Testing the textbook uncertainty estimate for a Mie (4, 3) potential in three dimensions

(a) A particle in three dimensions has H = −∇² + V with V = 36/r⁴ − 48/r³ (ħ²/2m = 1). E₀ is its lowest energy with angular momentum ℓ = 1. The kinetic energy here is at least (25/4)/⟨r²⟩. Let C be the minimum over s > 0 of F = 25/(4s²) + V(s). Prove or refute the claim E₀ ≥ C.
(b) As in (a), with V = 64/r⁴ − 256/(3r³).
(c) As in (a), with V = 225/r⁴ − 300/r³.

Bounds, including those on C, are rounded outwards (lower ones down, upper ones up). Gaps and percentages come from the rounded numbers as printed.

(a) Writing ψ = rYf(r), with Y a spherical harmonic, makes f a radial function in 5 dimensions, with ∇²f = f″ + 4f′/r and weight r⁴.

Jensen's inequality would settle it if V were convex in r², but −48/r³ is concave in it. Here F = 25/(4s²) − 48/s³ + 36/s⁴, and
  s⁴(F + 19/3) = 19s⁴/3 + 25s²/4 − 48s + 36 = (19/3)(s² − 6/5)² + (150/7)(s − 28/25)² + 3s²/140 ≥ 0
while F(9/8) = 400/81 − 8192/243 + 16384/729 = −4592/729 < −6.29. So C is at most that, and at least −19/3 > −6.34.

For real W(r), integrating ‖f′ + Wf‖² by parts gives H = A†A + U, with A = d/dr + W and U = V + div W − W², where div W = W′ + 4W/r (it is enough to treat f that vanish near r = 0). As A†A ≥ 0, E₀ ≥ inf U, and a number lies under U if the difference can be written with no negative term. With W = b/r + a/r², U = (3b − b²)/r² + (−2ab + 2a − 48)/r³ + (36 − a²)/r⁴, and inf U is largest near a = −6.00 and b = 6.53. For W = 7/r − 6/r²,
  div W = 21/r² − 12/r³ and W² = 49/r² − 84/r³ + 36/r⁴
  U = 24/r³ − 28/r²
  r³(U + 23/4) = 23r³/4 − 28r + 24 = (r − 4/3)²(23r/4 + 28/3) + 6(r − 10/9)² ≥ 0
so E₀ ≥ −23/4 = −5.75. That exceeds C, so the claim is true here.

Upper bound. The mean energy of any trial state is at least E₀. Take f = φ = r⁶ e^(−6r), so that f′/φ = 6/r − 6. Averaging over the normalized φ², ⟨rⁿ⁺¹⟩/⟨rⁿ⟩ = (n + 17)/12, so ⟨1/r⁴⟩ = 216/455, ⟨1/r³⟩ = 18/35, ⟨1/r²⟩ = 3/5 and ⟨1/r⟩ = 3/4. Then
  kinetic = ⟨36 − 72/r + 36/r²⟩ = 36 − 54 + 108/5 = 18/5
  potential = ⟨−48/r³ + 36/r⁴⟩ = −864/35 + 7776/455 = −3456/455
and E₀ ≤ 18/5 − 3456/455 = −1818/455 < −3.99.

So −5.75 ≤ E₀ ≤ −3.99, a gap of 42% of the binding energy. Numerically (uncertified) E₀ ≈ −4.163. On the same scale the lower bound misses it by 38%, and the upper by 4.2%. C ≈ −6.311 lies below the numerical E₀ by 52% of that scale.

(b) Jensen's inequality would settle it if V were convex in r², but −256/(3r³) is concave in it. Here F = 25/(4s²) − 256/(3s³) + 64/s⁴, and
  s⁴(F + 185/12) = 185s⁴/12 + 25s²/4 − 256s/3 + 64 = (185/12)(s² − 9/8)² + (655/16)(s − 2048/1965)² + 29291/1509120 ≥ 0
while F(13/12) = 900/169 − 147456/2197 + 1327104/28561 < −15.32. So C is at most that, and at least −185/12 > −15.42.

With W = b/r + a/r², U = (3b − b²)/r² + (−2ab + 2a − 256/3)/r³ + (64 − a²)/r⁴, and inf U is largest near a = −8.00 and b = 8.59. For W = 9/r − 8/r²,
  div W = 27/r² − 16/r³ and W² = 81/r² − 144/r³ + 64/r⁴
  U = 128/(3r³) − 54/r²
  r³(U + 77/6) = 77r³/6 − 54r + 128/3 = (r − 6/5)²(77r/6 + 373/20) + (243/20)(r − 154/135)² ≥ 0
so E₀ ≥ −77/6 > −12.84. That exceeds C, so the claim is true here.

Upper bound. Take f = φ = r⁹ e^(−9r), so that f′/φ = 9/r − 9. Averaging over the normalized φ², ⟨rⁿ⁺¹⟩/⟨rⁿ⟩ = (n + 23)/18, so ⟨1/r⁴⟩ = 4374/7315, ⟨1/r³⟩ = 243/385, ⟨1/r²⟩ = 54/77 and ⟨1/r⟩ = 9/11. Then
  kinetic = ⟨81 − 162/r + 81/r²⟩ = 81 − 1458/11 + 4374/77 = 405/77
  potential = ⟨−256/(3r³) + 64/r⁴⟩ = −20736/385 + 279936/7315 = −10368/665
and E₀ ≤ 405/77 − 10368/665 = −75573/7315 < −10.33.

So −12.84 ≤ E₀ ≤ −10.33, a gap of 24% of the binding energy. Numerically (uncertified) E₀ ≈ −10.514. On the same scale the lower bound misses it by 22%, and the upper by 1.8%. C ≈ −15.394 lies below the numerical E₀ by 46% of that scale.

(c) Jensen's inequality would settle it if V were convex in r², but −300/r³ is concave in it. Here F = 25/(4s²) − 300/s³ + 225/s⁴, and
  s⁴(F + 69) = 69s⁴ + 25s²/4 − 300s + 225 = 69(s² − 1)² + (1875/13)(s − 26/25)² + s²/52 ≥ 0
while F(1) = 25/4 − 300 + 225 = −275/4 = −68.75. So C is at most that, and at least −69.

With W = b + a/r², U = −b² + 4b/r − 2ab/r² + (2a − 300)/r³ + (225 − a²)/r⁴, and inf U is largest near a = −6.97 and b = 7.67. For W = 7 − 6/r²,
  div W = 28/r − 12/r³ and W² = 49 − 84/r² + 36/r⁴
  U = −49 + 28/r + 84/r² − 312/r³ + 189/r⁴
  r⁴(U + 61) = 12r⁴ + 28r³ + 84r² − 312r + 189 = (r − 1)²(12r² + 52r + 140) + 36(r − 7/6)² ≥ 0
so E₀ ≥ −61. That exceeds C, so the claim is true here.

Upper bound. Take f = φ = r¹⁹ e^(−19r), so that f′/φ = 19/r − 19. Averaging over the normalized φ², ⟨rⁿ⁺¹⟩/⟨rⁿ⟩ = (n + 43)/38, so ⟨1/r⁴⟩ = 130321/167895, ⟨1/r³⟩ = 6859/8610, ⟨1/r²⟩ = 722/861 and ⟨1/r⟩ = 19/21. Then
  kinetic = ⟨361 − 722/r + 361/r²⟩ = 361 − 13718/21 + 260642/861 = 9025/861
  potential = ⟨−300/r³ + 225/r⁴⟩ = −68590/287 + 651605/3731 = −34295/533
and E₀ ≤ 9025/861 − 34295/533 < −53.86.

So −61.00 ≤ E₀ ≤ −53.86, a gap of 34% of the height above the bottom of the well (20.9). Numerically (uncertified) E₀ ≈ −54.061. On the same scale the lower bound misses it by 33%, and the upper by 0.96%. C ≈ −68.837 lies below the numerical E₀ by 71% of that scale.